Nine particles with a power-law potential: the lowest level of each permutation symmetry

Nine particles of equal mass move in the three-dimensional continuum at zero total momentum, with H = Σpᵢ²/2m + Σv(rᵢⱼ) over 36 pairs and v(r) = r^(5/2). Units are ħ = m = 1. Functions of their positions are sorted by Young diagrams, from the symmetric [9] to the antisymmetric [1,1,1,1,1,1,1,1,1]. Bound the bottom E of the spectrum for each diagram with at most four rows. Which orderings follow?

Bounds and ranges are rounded outwards (lower ends down, upper ends up). Gaps come from the printed numbers.

Pairs. At zero total momentum H is the sum over pairs of ap² + v with a = 2/9 (Hall–Post), so an even pair is above that operator's lowest even level, and an odd pair above its lowest odd one. These are at least 1.405 and 2.445. On average, even pairs outnumber odd ones by the diagram's content, Σ(column − row).
Stars. H is also half the sum, over each choice of a central particle, of the others moving independently around it in ap² + v with a = 1/8 (Lévy-Leblond). They must fill its levels as if each column of the diagram were one kind of fermion. Let Fₙ be the sum of the lowest n states; labels such as 1p count the levels within a partial wave. A column of length n then contributes [(9 − n)Fₙ + nFₙ₋₁]/2. The lowest states are at or above 1.021 (1s) and 1.776 (1p ×3).
diagram | content | even, odd pairs | pairs: E ≥
[9] | 36 | 36, 0 | 50.58
[8,1] | 27 | 31.5, 4.5 | 55.26
[7,2] | 20 | 28, 8 | 58.90
[7,1,1] | 18 | 27, 9 | 59.94
[6,3] | 15 | 25.5, 10.5 | 61.50
[6,2,1] | 12 | 24, 12 | 63.06
[6,1,1,1] | 9 | 22.5, 13.5 | 64.62
[5,4] | 12 | 24, 12 | 63.06
[5,3,1] | 8 | 22, 14 | 65.14
[5,2,2] | 6 | 21, 15 | 66.18
[5,2,1,1] | 4 | 20, 16 | 67.22
[4,4,1] | 6 | 21, 15 | 66.18
[4,3,2] | 3 | 19.5, 16.5 | 67.74
[4,3,1,1] | 1 | 18.5, 17.5 | 68.78
[4,2,2,1] | −1 | 17.5, 18.5 | 69.82
[3,3,3] | 0 | 18, 18 | 69.30
[3,3,2,1] | −3 | 16.5, 19.5 | 70.86
[3,2,2,2] | −6 | 15, 21 | 72.42
Stars beat pairs for none of these; for [3,2,2,2] they give 5 F₄ + 4 F₃ + 4 F₁ ≥ 54.12.

Upper bounds come from one determinant for each column, a product that has exactly that symmetry because the columns fill nested sets of oscillator orbitals, the lowest being exp(−r²/2s), filled in the order x, y, z, xx, xy, xz, yy, …. With Q quanta, their internal kinetic energy is (Q + 12)/2s, and their potential energy is a sum of Talmi integrals Iₖ, the means of v in the densities r²ᵏ exp(−r²/2s). As v is convex in r², any tangent α + λr² lies below it, and that solvable problem bounds E from the same side (envelope theory). The gap to the best lower bound is relative to the trial state's kinetic energy.
diagram | Q | ⟨V⟩ | s | E ≤ | envelope: E ≥ | gap
[9] | 0 | 36I₀ | 0.213 | 50.66 | 48.68 | 0.28%
[8,1] | 1 | (63/2)I₀ + (9/2)I₁ | 0.211 | 55.35 | 53.21 | 0.29%
[7,2] | 2 | (111/4)I₀ + (15/2)I₁ + (3/4)I₂ | 0.21 | 60.07 | 57.78 | 3.5%
[7,1,1] | 2 | 27I₀ + 9I₁ | 0.21 | 60.03 | 57.78 | 0.27%
[6,3] | 3 | (99/4)I₀ + 9I₁ + (9/4)I₂ | 0.208 | 64.83 | 62.38 | 6.8%
[6,2,1] | 3 | (47/2)I₀ + (23/2)I₁ + I₂ | 0.208 | 64.76 | 62.38 | 4.7%
[6,1,1,1] | 3 | (45/2)I₀ + (27/2)I₁ | 0.209 | 64.71 | 62.38 | 0.25%
[5,4] | 4 | (45/2)I₀ + 9I₁ + (9/2)I₂ | 0.207 | 69.62 | 67.02 | 6.7%
[5,3,1] | 4 | (83/4)I₀ + (25/2)I₁ + (11/4)I₂ | 0.207 | 69.53 | 67.02 | 6.5%
[5,2,2] | 4 | 20I₀ + 14I₁ + 2I₂ | 0.207 | 69.49 | 67.02 | 6.4%
[5,2,1,1] | 4 | (77/4)I₀ + (31/2)I₁ + (5/4)I₂ | 0.207 | 69.45 | 67.02 | 5.8%
[4,4,1] | 5 | (75/4)I₀ + 12I₁ + (21/4)I₂ | 0.206 | 74.33 | 71.69 | 6.4%
[4,3,2] | 5 | (35/2)I₀ + (29/2)I₁ + 4I₂ | 0.206 | 74.26 | 71.69 | 6.2%
[4,3,1,1] | 5 | (67/4)I₀ + 16I₁ + (13/4)I₂ | 0.206 | 74.23 | 71.69 | 6.2%
[4,2,2,1] | 5 | 16I₀ + (35/2)I₁ + (5/2)I₂ | 0.206 | 74.19 | 71.69 | 6.1%
[3,3,3] | 6 | 15I₀ + 15I₁ + 6I₂ | 0.205 | 79.04 | 76.39 | 6.0%
[3,3,2,1] | 6 | (55/4)I₀ + (35/2)I₁ + (19/4)I₂ | 0.205 | 78.97 | 76.39 | 5.9%
[3,2,2,2] | 6 | (51/4)I₀ + (39/2)I₁ + (15/4)I₂ | 0.205 | 78.93 | 76.39 | 5.8%

What follows. The bounds order 134 of the 153 pairs of diagrams, through chains of these steps: [9] is below [8,1]; [8,1] is below [7,2] and [7,1,1]; [7,2] and [7,1,1] are below [6,3], [6,2,1] and [6,1,1,1]; [6,3], [6,2,1] and [6,1,1,1] are below [5,4], [5,3,1], [5,2,2] and [5,2,1,1]; [5,4], [5,3,1], [5,2,2] and [5,2,1,1] are below [4,4,1], [4,3,2], [4,3,1,1] and [4,2,2,1]; [4,4,1], [4,3,2], [4,3,1,1] and [4,2,2,1] are below [3,3,3], [3,3,2,1] and [3,2,2,2]. Among them are [7,1,1] < [6,3], [7,1,1] < [5,4] and [6,2,1] < [5,4], where neither diagram comes from the other by moving boxes downwards. The step from [9] to [8,1] costs between 4.60 and 4.77.